The mixture A₅B₂C in a two-dimensional trap, with Gaussian forces

Five bosons A of mass 6, two bosons B of mass 1 and one particle C of mass 1 move in ℝ², each with p²/2m + ½mx² (ħ = ω = 1). A pair at distance r has V = 0.5 exp(−r²) for AA, V = −1.5 exp(−r²) for AB, V = 0.5 exp(−r²) for AC, V = 0.5 exp(−r²) for BB and V = −2 exp(−r²) for BC. E is the ground-state energy.

Bounds, including those on the pairs' levels, are rounded outwards (lower ones down, upper ones up). The gap and percentages come from the printed numbers.

The total mass is 30 + 2 + 1 = 33. Post's identity makes H − 1 a sum of pair terms ½wp² + ½kr² + V, with k = mm′/33 and w = (m + m′)²/(33mm′). Bazley's projection certifies their levels.
pair | number | k | w | √(wk) | first order | level ≥
AA | 10 | 12/11 | 4/33 | 0.3636 | 0.3636 + 0.3750 | 0.7239
AB | 10 | 2/11 | 49/198 | 0.2121 | 0.2121 − 0.6923 | −0.7302
AC | 5 | 2/11 | 49/198 | 0.2121 | 0.2121 + 0.2308 | 0.3975
BB | 1 | 1/33 | 4/33 | 0.06061 | 0.0606 + 0.1667 | 0.1364
BC | 2 | 1/33 | 4/33 | 0.06061 | 0.0606 − 0.6667 | −1.3625
So E ≥ 1 + 10 × 0.7239 − 10 × 0.7302 + 5 × 0.3975 + 0.1364 − 2 × 1.3625 = 0.3359.

The internal kinetic energy of A₅ and B₂ can be reshared, since any normalized mix of pᵢ − P/N, pⱼ − P′/N′ and two species' relative momentum is conjugate to r, with P and P′ their total momenta. A share s from N bosons of total mass M gives like pairs w = 4s/M, and n unlike pairs √w = Σ√(s(N − 1)²/Mn) + √((M + M′)²/33MM′n). A gives 0.46 (was 10/11) to AA, 0.526 (was 2/33) to AB and 0.014 (was 1/33) to AC; B gives 0.766 (was 10/11) to AB, 0.008 (was 2/33) to BB and 0.226 (was 1/33) to BC (1.1 s to optimize).
pair | w, rounded down | √(wk) | first order | level ≥
AA | 0.46 × 2/15 ≥ 0.061333 | 0.2587 | 0.2587 + 0.4042 | 0.6480
AB | [√(0.526 × 4/75) + √(0.766 × 1/20) + √(128/2475)]² ≥ 0.34881 | 0.2518 | 0.2518 − 0.6289 | −0.6118
AC | [√(0.014 × 8/75) + √(961/4950)]² ≥ 0.22968 | 0.2044 | 0.2044 + 0.2354 | 0.3923
BB | 0.008 × 2 ≥ 0.016000 | 0.02202 | 0.0220 + 0.2896 | 0.0955
BC | [√(0.226 × 1/4) + √(3/44)]² ≥ 0.24881 | 0.08683 | 0.0868 − 0.5174 | −1.1257
Now E ≥ 1 + 10 × 0.6480 − 10 × 0.6118 + 5 × 0.3923 + 0.0955 − 2 × 1.1257 = 1.1676.

From above take exp(−½Σar²), with a = 0.93 for AA, 0.51 for AB, 0.14 for AC, −0.0047 for BB and 0.25 for BC. A pair has ⟨r²⟩ = R and ⟨exp(−r²)⟩ = (1 + R)^(−1), where R is its resistance in a network of conductances a. Modes within A have stiffness 5 × 0.93 + 2 × 0.51 + 1 × 0.14 = 5.81 and within B have stiffness 5 × 0.51 − 2 × 0.0047 + 1 × 0.25 = 2.7906. Energies are rounded up.
pair | R | (1/2)a(1/m + 1/m′) | (1/2)kR | ⟨V⟩ | all such pairs
AA | 2/5.81 ≈ 0.3442 | 0.1550 | 0.1878 | 0.3720 | 7.1480
AB | (4/5)/5.81 + (1/2)/2.7906 + 1/5.392 ≈ 0.5023 | 0.2975 | 0.0457 | −0.9984 | −6.5520
AC | (4/5)/5.81 + 1/1.155357 ≈ 1.00323 | 0.0817 | 0.0913 | 0.2496 | 2.1130
BB | 2/2.7906 ≈ 0.7167 | −0.0047 | 0.0109 | 0.2913 | 0.2975
BC | (1/2)/2.7906 + 1/1.1155 ≈ 1.0756 | 0.2500 | 0.0163 | −0.9635 | −1.3944
With the centre of mass, E ≤ 2.6121.

So 1.1676 ≤ E ≤ 2.6121. The gap 1.4445 is 8.4% of the trial state's Σ|⟨V⟩| = 17.2, and resharing closed 37% of Post's. Gaussians of the unrounded widths overshoot the reshared levels by totals of 0.0089 for AA, 0.0629 for AB, 0.3153 for AC, 0.2179 for BB and 0.5883 for BC, leaving 0.2512 for the trial state's extra kinetic energy and rounding. Attraction wins, as E is below the free 8. Without the trap this state has internal energy −1.222 or less, so some of the atoms bind by themselves.

Changing only AB gives:
V for AB | A's share to AB | Post | reshared | upper
1.5 exp(−r²) | 0.092 | 13.296 | 13.887 | 16.574
−0.75 exp(−r²) | 0.333 | 5.519 | 6.058 | 7.376
−3 exp(−r²) | 0.741 | −11.216 | −9.588 | −8.018